Power iteration with two-sided bounds for the three-state quantum Potts model on a star with three arms

The bonds ⟨ij⟩ are 1–2, 1–3, 1–4. Each site has one of three colours. A bond with equal colours has energy J, and each change of one site's colour has amplitude −h. Enclose the lowest eigenvalue E₀ for
  (a) J = 3; h = 2
  (b) J = −2; h = 1
  (c) J = 2; h = 2 on site 1 and 1 elsewhere

Bounds are rounded outwards (lower ones down, upper ones up). Percentages come from the rounded numbers as printed.

(a) No off-diagonal element is positive, so by Perron–Frobenius some ground state is nonnegative and has every symmetry. Up to the site permutations (2 3 4) and (2 3), and renaming the colours, the amplitudes (with their weights) are ψ₁ on AAAA (3), ψ₂ on AAAB (18), ψ₃ on AABB (18), ψ₄ on AABC (18), ψ₅ on ABBB (6), ψ₆ on ABBC (18). The weight w counts the configurations that share an amplitude. H is symmetric for the squared norm Σ wψ², and ⟨H⟩ = Σ wψ(Hψ)/Σ wψ². On the amplitudes, H acts as
  (Hψ)₁ = 9ψ₁ − 12ψ₂ − 4ψ₅
  (Hψ)₂ = −2ψ₁ + 4ψ₂ − 6ψ₃ − 4ψ₄ − 2ψ₆
  (Hψ)₃ = −6ψ₂ + 3ψ₃ − 4ψ₄ − 2ψ₅ − 4ψ₆
  (Hψ)₄ = −4ψ₂ − 4ψ₃ − ψ₄ − 4ψ₆
  (Hψ)₅ = −2ψ₁ − 6ψ₃ − 2ψ₅ − 6ψ₆
  (Hψ)₆ = −2ψ₂ − 4ψ₃ − 4ψ₄ − 2ψ₅ − 4ψ₆

For any positive ψ, E₀ lies between the least and the greatest ratio Hψ/ψ (Collatz–Wielandt), taken entry by entry. A well-chosen constant minus H amplifies the ground state. Apply 4 − H repeatedly, removing common factors. Each row gives valid bounds, rounded outwards, with the first entry that sets each, and the best are kept:
ψ | Hψ | least ratio | greatest ratio
(1, 1, 1, 1, 1, 1) | (−7, −10, −13, −13, −16, −16) | −16.0000 (ψ₅) | −7.0000 (ψ₁)
(11, 14, 17, 17, 20, 20) | (−149, −176, −221, −221, −284, −284) | −14.2000 (ψ₅) | −12.5714 (ψ₂)
(193, 232, 289, 289, 364, 364) | (−2503, −3076, −3865, −3829, −5032, −4960) | −13.8242 (ψ₅) | −12.9689 (ψ₁)
The last ψ has ⟨H⟩ = −97806609/7267239 ≤ −13.4585.

Hence −13.8242 ≤ E₀ ≤ −13.4585, a gap of 2.7% of the trial energy's depth below the best unsymmetrized configuration (at 0). Numerically (uncertified) E₀ ≈ −13.4623, so the lower bound has 99% of the slack.

(b) Now
  (Hψ)₁ = −6ψ₁ − 6ψ₂ − 2ψ₅
  (Hψ)₂ = −ψ₁ − 5ψ₂ − 3ψ₃ − 2ψ₄ − ψ₆
  (Hψ)₃ = −3ψ₂ − 2ψ₃ − 2ψ₄ − ψ₅ − 2ψ₆
  (Hψ)₄ = −2ψ₂ − 2ψ₃ − 4ψ₄ − 2ψ₆
  (Hψ)₅ = −ψ₁ − 3ψ₃ − ψ₅ − 3ψ₆
  (Hψ)₆ = −ψ₂ − 2ψ₃ − 2ψ₄ − ψ₅ − 2ψ₆

Apply −3 − H repeatedly:
ψ | Hψ | least ratio | greatest ratio
(1, 1, 1, 1, 1, 1) | (−14, −12, −10, −10, −8, −8) | −14.0000 (ψ₁) | −8.0000 (ψ₅)
(11, 9, 7, 7, 5, 5) | (−130, −96, −70, −70, −52, −52) | −11.8182 (ψ₁) | −10.0000 (ψ₃)
(97, 69, 49, 49, 37, 37) | (−1070, −724, −514, −506, −392, −376) | −11.0310 (ψ₁) | −10.1621 (ψ₆)
(779, 517, 367, 359, 281, 265) | (−8338, −5448, −3814, −3734, −2956, −2780) | −10.7035 (ψ₁) | −10.3923 (ψ₃)
The last ψ has ⟨H⟩ = −137753802/13113801 ≤ −10.5044.

Hence −10.7035 ≤ E₀ ≤ −10.5044, a gap of 4.4% of the trial energy's depth below the best unsymmetrized configuration (at −6). Numerically E₀ ≈ −10.5067, so the lower bound has 99% of the slack.

(c) Now
  (Hψ)₁ = 6ψ₁ − 6ψ₂ − 4ψ₅
  (Hψ)₂ = −ψ₁ + 3ψ₂ − 4ψ₃ − 2ψ₄ − 2ψ₆
  (Hψ)₃ = −4ψ₂ + 2ψ₃ − 2ψ₄ − ψ₅ − 3ψ₆
  (Hψ)₄ = −2ψ₂ − 2ψ₃ − 2ψ₄ − 2ψ₆
  (Hψ)₅ = −2ψ₁ − 3ψ₃ − 2ψ₅ − 3ψ₆
  (Hψ)₆ = −2ψ₂ − 3ψ₃ − 2ψ₄ − ψ₅ − 2ψ₆

Apply 4 − H repeatedly:
ψ | Hψ | least ratio | greatest ratio
(1, 1, 1, 1, 1, 1) | (−4, −6, −8, −8, −10, −10) | −10.0000 (ψ₅) | −4.0000 (ψ₁)
(4, 5, 6, 6, 7, 7) | (−34, −39, −48, −48, −61, −61) | −8.7143 (ψ₅) | −7.8000 (ψ₂)
(50, 59, 72, 72, 89, 89) | (−410, −483, −592, −584, −761, −745) | −8.5506 (ψ₅) | −8.1111 (ψ₄)
The last ψ has ⟨H⟩ = (−61500 − 512946 − 767232 − 756864 − 406374 − 1193490)/(7500 + 62658 + 93312 + 93312 + 47526 + 142578) ≤ −8.2759.

Hence −8.5506 ≤ E₀ ≤ −8.2759, a gap of 3.3% of the trial energy's depth below the best unsymmetrized configuration (at 0). Numerically E₀ ≈ −8.2788, so the lower bound has 99% of the slack.